Random pinning in a harmonic maple-leaf lattice: the zero-point energy

Atoms of mass 1 on the infinite maple-leaf lattice (the 3.3.3.3.6 tiling, whose bonds form disjoint hexagons, disjoint triangles and dimers) have one displacement x each. A site has 2 hexagon bonds, 2 triangle bonds and 1 dimer bond. A bond costs ½K(x_i − x_j)², with K = 1 (hexagon), 1 (triangle) and 2 (dimer), and each site has a tether ½x². Independently, with probability 2/3, each tether is removed.
Bound the quantum ground-state energy per atom, e, with ħ = 1.

Bounds and ranges, including those in percent, are rounded outwards (lower ends down, upper ends up). Gaps and other percentages come from the printed bounds.

Let ξ = 1 or 0 be the factor on a tether's stiffness, so that ξ_k = ⟨ξᵏ⟩ = 1/3 for every k ≥ 1. With D the force-constant matrix in mass-weighted coordinates, e = ½ tr √D per atom. This is 1.286981 to 1.286982 if every ξ = 1, and 1.172161 to 1.172188 if every ξ = 0. It is jointly concave in the ξ's and, as a trace norm, jointly convex in their square roots. By Jensen's inequality, the uniform crystal with ξ = 1/3 gives e ≤ 1.2132, and that with ξ = 1/9 = ⟨√ξ⟩² gives e ≥ 1.1864. Raising one ξ lowers D^(−1/2), and with it the slope of e in any other, so e is also concave in the probability. Two pure domains thus give e ≥ 1/3 × 1.286981 + 2/3 × 1.172161 ≥ 1.2104.

At most μ₀ = 1 mode per atom can have ω > 0. The moments μ_k = tr Dᵏ per atom are sums over closed walks on the atoms. Staying has the weight (6 + ξ)/m, and stepping along a bond −K/m. Using one tether j times brings a factor ξ_j:
μ₁ = 6 + ξ₁ = 19/3
μ₂ = 44 + 12ξ₁ + ξ₂ = 145/3
μ₃ = 346 + 132ξ₁ + 18ξ₂ + ξ₃ = 1189/3
μ₄ = 2816 + 1384ξ₁ + 248ξ₂ + 16ξ₁² + 24ξ₃ + ξ₄ = 30331/9

Now 2e sums ω over the modes, and μ_k sums ω²ᵏ. By Hölder's inequality, e ≤ ½√(μ₀μ₁) ≤ 1.2584 and e ≥ ½√(μ₁³/μ₂) ≥ 1.1462. Polynomials that are nonnegative for ω ≥ 0 and have no odd power beyond ω, summed over the modes, do better:
(ω − 1.5)²(ω − 3)²(ω² + 9ω + 24.75) = ω⁶ − 27ω⁴ + 379.6875ω² − 820.125ω + 501.1875 ≥ 0, so 1640.25e ≤ 501.1875μ₀ + 379.6875μ₁ − 27μ₂ + μ₃, or e ≤ 1.2177.
ω(ω − 2)²(ω − 3)²(31ω³ + 310ω² + 1111ω + 1500) = 31ω⁸ − 842ω⁶ + 8623ω⁴ − 50004ω² + 54000ω ≥ 0, so 108000e ≥ 50004μ₁ − 8623μ₂ + 842μ₃ − 31μ₄, or e ≥ 1.1958.

Such polynomials with n double roots need the moments up to μ_2n, and the best roots are Gauss nodes. The moments are exact, from an expansion in the fluctuations of ξ with the listed number of terms.
n | μ_2n/μ_(2n−1) | terms | e ≥ | e ≤ | gap/upper bound | seconds from n − 1 to n
2 | 8.50 | 26 | 1.1961 | 1.2172 | 1.7% | 0.002
3 | 8.81 | 89 | 1.2065 | 1.2128 | 0.52% | 0.002
4 | 8.96 | 282 | 1.20952 | 1.21208 | 0.21% | 0.003
5 | 9.05 | 863 | 1.21075 | 1.21181 | 0.087% | 0.004
6 | 9.11 | 2592 | 1.21121 | 1.21172 | 0.042% | 0.009
8 | 9.20 | 22339 | 1.211563 | 1.211675 | 0.0092% | 0.1
10 | 9.28 | 186031 | 1.211639 | 1.211668 | 0.0024% | 1
12 | 9.34 | 1515257 | 1.211658 | 1.211666 | 0.00066% | 17
In all, 1.211658 ≤ e ≤ 1.211666.

The random mixture lies 0.099% to 0.102% above two pure domains. At other probabilities, with n = 11:
probability | μ₁ | μ₂ | e ≥ | e ≤ | excess over domains
0.1 | 6.9 | 55.7 | 1.275871 | 1.275872 | 0.028% to 0.030%
0.25 | 6.75 | 53.75 | 1.259099 | 1.259101 | 0.064% to 0.066%
0.5 | 6.5 | 50.5 | 1.230810 | 1.230814 | 0.099% to 0.102%
0.75 | 6.25 | 47.25 | 1.201953 | 1.201981 | 0.088% to 0.093%
0.9 | 6.1 | 45.3 | 1.184191 | 1.184296 | 0.04% to 0.06%